Stretching zero-point energy of RbOH

Consider the 2 bonds of RbOH, leaving out all other motion: 1 is O–Rb (2.372 Å, a = 1.36 Å⁻¹); 2 is O–H (0.956 Å, a = 2.33 Å⁻¹). With Δrᵢ a bond's extension and aᵢ its Morse parameter, let xᵢ = aᵢΔrᵢ ∈ ℝ, pᵢ = −i∂/∂xᵢ and yᵢ = 1 − exp(−xᵢ). Wilson's kinetic matrix and B3LYP/def2-TZVPP force constants, rounded and without couplings under 0.4%, give symmetric matrices g and f. In cm⁻¹, H = p·gp + y·fy, with

p·gp = 2.32p₁² + 96.5p₂² − 6.7p₁p₂,
y·fy = 17700y₁² + 39500y₂² + 620y₁y₂.

Bound its lowest eigenvalue E. All claims are about this model, not about experiment.

Bounds, including any figure marked "at least" or "at most", are rounded outwards (lower ones down, upper ones up); within lower bounds, ε and d·η/2 are rounded up, and the bonds' energies down, while the full N is shrunk slightly. The percentages below come from the printed numbers.

Uncoupled, each bond would be a Morse oscillator with energy √(gᵢᵢfᵢᵢ) − gᵢᵢ/4, in all 202.063 + 1928.245 = 2130.308. Since |2gᵢⱼpᵢpⱼ| ≤ ε(gᵢᵢpᵢ² + gⱼⱼpⱼ²) for ε = |gᵢⱼ|/√(gᵢᵢgⱼⱼ), and likewise for f, paying for the cross terms leaves the shares (0.776, 0.776) of the gᵢᵢ and (0.988, 0.988) of the fᵢᵢ. So E ≥ 176.98 + 1690.78 = 1867.76, and with one quantum in bond 1 the next level is at least 2219.03.

Completing a square with any vector field F(x) gives p·gp ≥ div F − F·g⁻¹F. Take F = N(y − η) for a matrix N with diagonal d, so that div F = Σdᵢ(1 − yᵢ), and put η = f⁻¹d/2. What remains is a quadratic form, and

E ≥ tr N − d·η/2 whenever f − Nᵀg⁻¹N ⪰ 0.

For N = diag(135.8, 1867.4) that matrix has the pivots 9330, 1.28, and E ≥ 2003.2 − 22.28. The choice N = √(gf) makes the matrix vanish. Its trace is half the sum of the harmonic frequencies 395.0, 3904.7, which before their rounding is at least 2149.8519. It has d = (197.96, 1951.89) and η = (0.00516, 0.0247), whose unrounded values give d·η/2 ≤ 24.5844. A rounded version that passes the test exactly is N = [197.96, −61.22; −13.67, 1951.87], which gives 2125.246.

From above, take the product of exp(−bᵢ(1 − mᵢ)xᵢ + bᵢyᵢ), with b = (87.35, 20.23) and means ⟨y⟩ = m = (0.00529, 0.0247). Its energy is 1052.78 (kinetic) + 1052.94 (variances) + 24.67 (m·fm). Ritz's method multiplies it by polynomials in y. Each distance below is to the best opposite bound, 2125.2729 or 2125.2764, relative to the anharmonic correction 24.5844.

method | bound | distance | time
N diagonal | ≥ 1980.92 | 587% | 30 ms
N full (4 entries) | ≥ 2125.2675 | 0.036% | 1 ms
degree 0 (1 function) | ≤ 2130.4 | 21% | 10 ms
degree 2 (6 functions) | ≤ 2125.41 | 0.56% | 10 ms
degree 4 (15 functions) | ≤ 2125.2779 | 0.020% | 10 ms
degree 6 (28 functions) | ≤ 2125.2764 | 0.014% | 10 ms

Temple's inequality, with the variance 0.3229 at degree 6 and the next level's bound 2219.03, gives E ≥ 2125.2729. That beats the full N. So 2125.2729 ≤ E ≤ 2125.2764 for RbOH, and the uncoupled value is too high by at least 5.0.

Relative to the diagonal, bonds 1 and 2 are coupled by −0.224 in g and 0.012 in f, and their y's have correlation −0.070 in the Ritz state. Ignoring it costs at most 150 from below (N diagonal) and at most 5.2 from above (a product).

For other masses, recalculate the full N, and the Ritz value at degree 6 with b and m adapted to the new g. A deuteron on bond 2 makes g₂₂ = 51.13 and 1601.268 ≤ E ≤ 1601.285.

Gaps and ratios use the printed bounds unless stated. Intermediate decimals and uncertified values are each rounded from full precision. The final lower bound is from Temple's inequality. The rounded N that is printed proves less.